Freezing one spin at a time: a lower bound for a complete bipartite graph of 2 and 4 sites in the attractive Hubbard model

The six sites have one orbital each, and the eight bonds are 2–3, 1–3, 1–4, 1–5, 1–6, 2–4, 2–5 and 2–6. The Hamiltonian is H = −t Σ hᵢⱼ + U Σ nᵢ↑nᵢ↓, where hᵢⱼ = Σσ (c†ᵢσ cⱼσ + h.c.) hops along a bond. Here t = 1 and U = −4, so energies are in units of t.

We bound E₀, the lowest energy of this finite lattice model with four electrons, from below using only 6×6 matrices.

Bounds are rounded outwards (lower ones down, upper ones up, after a tiny safety margin that can shift even round values), unless marked “about”. Gaps and percentages come from the printed numbers.

The one-electron levels are ±2.828 and 0 (four times), so four free electrons leave an open shell, with two in the four orbitals at 0. Minimizing the one-body part and the interaction separately gives about −13.66. From above, the best determinant found gives −11.086 and a numerical eigenvector of spin 0 over 225 determinants gives E₀ ≤ −11.305, a correlation energy of 0.219.

Every multiplet has a state with two electrons of each spin. Write H = H↑ + H↓, where H↑ has the up spins' one-body terms and half of the interaction. The down electrons don't move in H↑ (a Falicov–Kimball model), so its minimum is found by freezing them on two sites, lowering those by 2, and filling the lowest two levels. H↓ has the same minimum. There are 15 patterns, in 3 symmetry classes, and all were bounded in interval arithmetic in <0.01 s. A bond is cut if just one of its ends holds a frozen electron.

frozen on | equivalent patterns | bonds cut | moving electrons there | energy ≥
{1, 2} | 1 | 8 | 1.67 | −6.0001
{3, 4} | 6 | 4 | 1.54 | −5.6039
{1, 3} | 8 | 4 | 1.56 | −5.5075

With {1, 2} frozen, the filled levels are −4 and −2, and the next is 0.000. No pattern cuts more than its eight bonds. Before rounding, the filled levels add up to the table's first energy, so E₀ ≥ 2×(−6.0001) = −12.0002. That closes 70% of the distance from −13.66 to the upper bound and leaves 317% of the correlation energy.

Nothing yet makes the frozen and the moving electrons share one density, as the two spins do at Sᶻ = 0 in any multiplet. Adding Σ wᵢ(nᵢ↑ − nᵢ↓) to H↑ and subtracting it from H↓ leaves H unchanged, and keeps the halves mirror images. A moving electron now pays wᵢ and a frozen one −wᵢ. The table gives mean densities per spin and site for the pattern above, each rounded on its own, and tuned values of w, with w₁ = 0.

equivalent sites | frozen | moving | trial state | w
1, 2 | 1 | 0.83 | 0.69 | 0
3, 4, 5, 6 | 0 | 0.08 | 0.16 | 0.58

lowest patterns now | bonds cut | filled levels' sum ≥ | Σw over the pattern | energy ≥
{3, 4} | 4 | −4.6620 | 1.16 | −5.8220
{1, 2} | 8 | −5.8188 | 0 | −5.8188
{1, 3} | 4 | −4.8594 | 0.58 | −5.4394

So E₀ ≥ 2×(−5.8220) = −11.6440, and the gap shrinks by 51%, to 155% of the correlation energy. For other U and electron numbers N the same steps give:

U | N | a lowest pattern at w = 0 | bonds cut | E₀ ≥ | with tuned w | E₀ ≤ (determinant)
0.5 | 4 | {3, 4} | 4 | −5.539 | −5.510 | −5.444
2 | 4 | {3, 4} | 4 | −5.253 | −5.156 | −4.882
4 | 4 | {3, 4} | 4 | −4.988 | −4.828 | −4.324
8 | 4 | {3, 4} | 4 | −4.681 | −4.467 | −3.687
16 | 4 | {3, 4} | 4 | −4.412 | −4.170 | −3.252
−4 | 2 | {1} | 4 | −7.208 | −6.949 | −6.436
−4 | 6 | {1, 2, 3} | 6 | −15.641 | −15.641 | −14.649
−4 | 8 | {3, 4, 5, 6} | 8 | −20.001 | −19.644 | −19.086
−4 | 10 | {1, 3, 4, 5, 6} | 4 | −23.208 | −22.949 | −22.436